A correlation in the repulsive lattice gas on the CdSO₄ net

The infinite CdSO₄ net has sites A and B in each cell (x,y,z). The bonds are A–A(0,1,0), A–B, A–B(0,0,−1), B–B(1,0,0) and their translates, where a bare letter means cell 0. Each site holds n = 0 or 1 particles. The Boltzmann weight has a factor (1/3)^(nᵢnⱼ) for each bond and 4^nᵢ for each site. Bound ⟨nᵢnⱼ⟩ on sites A and A(0,2,0), averaged over the lattice's symmetries, in any periodic Gibbs state.

Bounds are rounded outwards (lower ones down, upper ones up), and the gaps between them come from the printed numbers.

Averaging over lattice symmetries keeps a state Gibbs. In a Gibbs state any finite set of free sites has Boltzmann probabilities given its boundary (the Dobrushin–Lanford–Ruelle equations), but the boundary's distribution is unknown. So any quantity's average lies between its least and greatest conditional mean, and terms that average to zero by symmetry may be added to it first. The tables give these conditional means, with one boundary state for each distinct row of means, and in each ⟨X⟩ is the wanted average.

Let site 0 = A be free, with the boundary 1 = A(0,1,0), 2 = A(0,−1,0), 3 = B, 4 = B(0,0,−1). Take X = n₁n₂, Y = n₀, V = (n₁ + n₂)/2 and W = (n₃ + n₄)/2. By symmetry ⟨Y⟩ = ⟨V⟩ and ⟨V⟩ = ⟨W⟩.
boundary | odds 0:1 | X | Y | V | W | X + (4/7)(Y − V) − (1/4)(V − W)
0000 | 1:4 | 0 | 4/5 | 0 | 0 | 16/35
0001 | 3:4 | 0 | 4/7 | 0 | 1/2 | 0.452
0011 | 9:4 | 0 | 4/13 | 0 | 1 | 0.426
0100 | 3:4 | 0 | 4/7 | 1/2 | 0 | −0.084
0101 | 9:4 | 0 | 4/13 | 1/2 | 1/2 | −0.110
0111 | 27:4 | 0 | 4/31 | 1/2 | 1 | −0.087
1100 | 9:4 | 1 | 4/13 | 1 | 0 | 0.354
1101 | 27:4 | 1 | 4/31 | 1 | 1/2 | 0.377
1111 | 81:4 | 1 | 4/85 | 1 | 1 | 0.455
X is least at 0000, 0001 and four other rows, so ⟨X⟩ ≥ 0. X + (4/7)(Y − V) − (1/4)(V − W) is greatest at 0000, so ⟨X⟩ ≤ 16/35.

Let sites 0 = A and 1 = A(0,1,0) be free, with the boundary 2 = A(0,−1,0), 3 = B, 4 = B(0,0,−1), 5 = A(0,2,0), 6 = B(0,1,0), 7 = B(0,1,−1). Take X = (n₀n₅ + n₁n₂)/2, Y = (n₀ + n₁)/2, V = (n₂ + n₅)/2 and W = (n₃ + n₄ + n₆ + n₇)/4. By symmetry ⟨Y⟩ = ⟨V⟩ and ⟨Y⟩ = ⟨W⟩.
boundary | odds 00:01:10:11 | X | Y | V | W | X + (5/13)(Y − V) − (4/13)(Y − W) | X + (3/5)(Y − V) − (1/13)(Y − W)
000000 | 3:12:12:16 | 0 | 28/43 | 0 | 0 | 28/559 | 0.341
000001 | 9:12:36:16 | 0 | 40/73 | 0 | 1/4 | 0.119 | 0.306
000011 | 27:12:108:16 | 0 | 76/163 | 0 | 1/2 | 0.190 | 0.282
000100 | 9:12:36:16 | 26/73 | 40/73 | 1/2 | 0 | 0.206 | 0.343
000101 | 27:12:108:16 | 62/163 | 76/163 | 1/2 | 1/4 | 0.301 | 0.343
000111 | 81:12:324:16 | 170/433 | 184/433 | 1/2 | 1/2 | 0.387 | 153/433
001001 | 27:36:36:16 | 0 | 52/115 | 0 | 1/2 | 0.189 | 0.275
001011 | 81:36:108:16 | 0 | 88/241 | 0 | 3/4 | 0.259 | 0.249
001100 | 27:36:36:16 | 26/115 | 52/115 | 1/2 | 1/4 | 0.145 | 0.182
001101 | 81:36:108:16 | 62/241 | 88/241 | 1/2 | 1/2 | 0.247 | 0.187
001111 | 243:36:324:16 | 170/619 | 196/619 | 1/2 | 3/4 | 0.337 | 0.198
011011 | 243:108:108:16 | 0 | 124/475 | 0 | 1 | 0.328 | 0.213
011100 | 81:108:36:16 | 26/241 | 88/241 | 1/2 | 1/2 | 0.098 | 0.037
011101 | 243:108:108:16 | 62/475 | 124/475 | 1/2 | 3/4 | 0.189 | 0.025
011111 | 729:108:324:16 | 0.144 | 0.197 | 1/2 | 1 | 0.275 | 0.024
100100 | 27:36:36:16 | 52/115 | 52/115 | 1 | 0 | 0.102 | 0.089
100101 | 81:36:108:16 | 88/241 | 88/241 | 1 | 1/4 | 0.086 | −0.025
100111 | 243:36:324:16 | 196/619 | 196/619 | 1 | 1/2 | 0.110 | −0.079
101101 | 243:108:108:16 | 124/475 | 124/475 | 1 | 1/2 | 0.0504 | −0.164
101111 | 729:108:324:16 | 0.197 | 0.197 | 1 | 3/4 | 0.058 | −0.242
111111 | 2187:324:324:16 | 0.1193 | 0.1193 | 1 | 1 | 0.052 | −0.341
X + (5/13)(Y − V) − (4/13)(Y − W) is least at 000000, so ⟨X⟩ ≥ 28/559. X + (3/5)(Y − V) − (1/13)(Y − W) is greatest at 000111, so ⟨X⟩ ≤ 153/433.

Using every such identity gives a linear program for the boundary states' probabilities. Each row below adds one set of free sites, which replaces any that it contains. Gaps are relative to |⟨nᵢnⱼ⟩|, which is 0.192 at the Monte Carlo estimate.
region added | unknowns | ⟨nᵢnⱼ⟩ ≥ | ⟨nᵢnⱼ⟩ ≤ | gap | time
each single site | 9 | 0.000 | 0.457 | 238% | 0.02 s
B(0,0,−1), A | 21 | 0.000 | 0.441 | 230% | 0.02 s
A, A(0,1,0) | 45 | 0.092 | 0.312 | 115% | 0.04 s
A, A(0,1,0), A(0,2,0) | 105 | 0.145 | 0.278 | 69% | 0.06 s
A, B, A(0,0,1) | 156 | 0.147 | 0.273 | 66% | 0.09 s
A, A(0,1,0), A(0,2,0), A(0,3,0) | 360 | 0.154 | 0.265 | 58% | 0.2 s
A, B, A(0,1,0), A(0,0,1), A(0,1,1) | 1,104 | 0.158 | 0.245 | 45% | 3 s
A, B, A(0,1,0), B(0,1,0), A(0,0,1), A(0,1,1) | 1,000 | 0.158 | 0.244 | 45% | 3 s

In row 5, the range is [0.005, 0.613] from one region and its own symmetries alone, [0.116, 0.312] with identities between single sites and [0.147, 0.273] with those between pairs. The largest shifts, in total variation, that each neighbour alone can cause in a site's distribution sum to as much as 4×24/91 ≈ 1.05, so Dobrushin's criterion does not apply. With the weight (1/3)^(nᵢnⱼ) changed to w^(nᵢnⱼ), row 5 gives [0.065, 0.305] at w = 1/8, [0.090, 0.291] at w = 1/5, [0.235, 0.291] at w = 1/2 and [0.354, 0.368] at w = 2/3.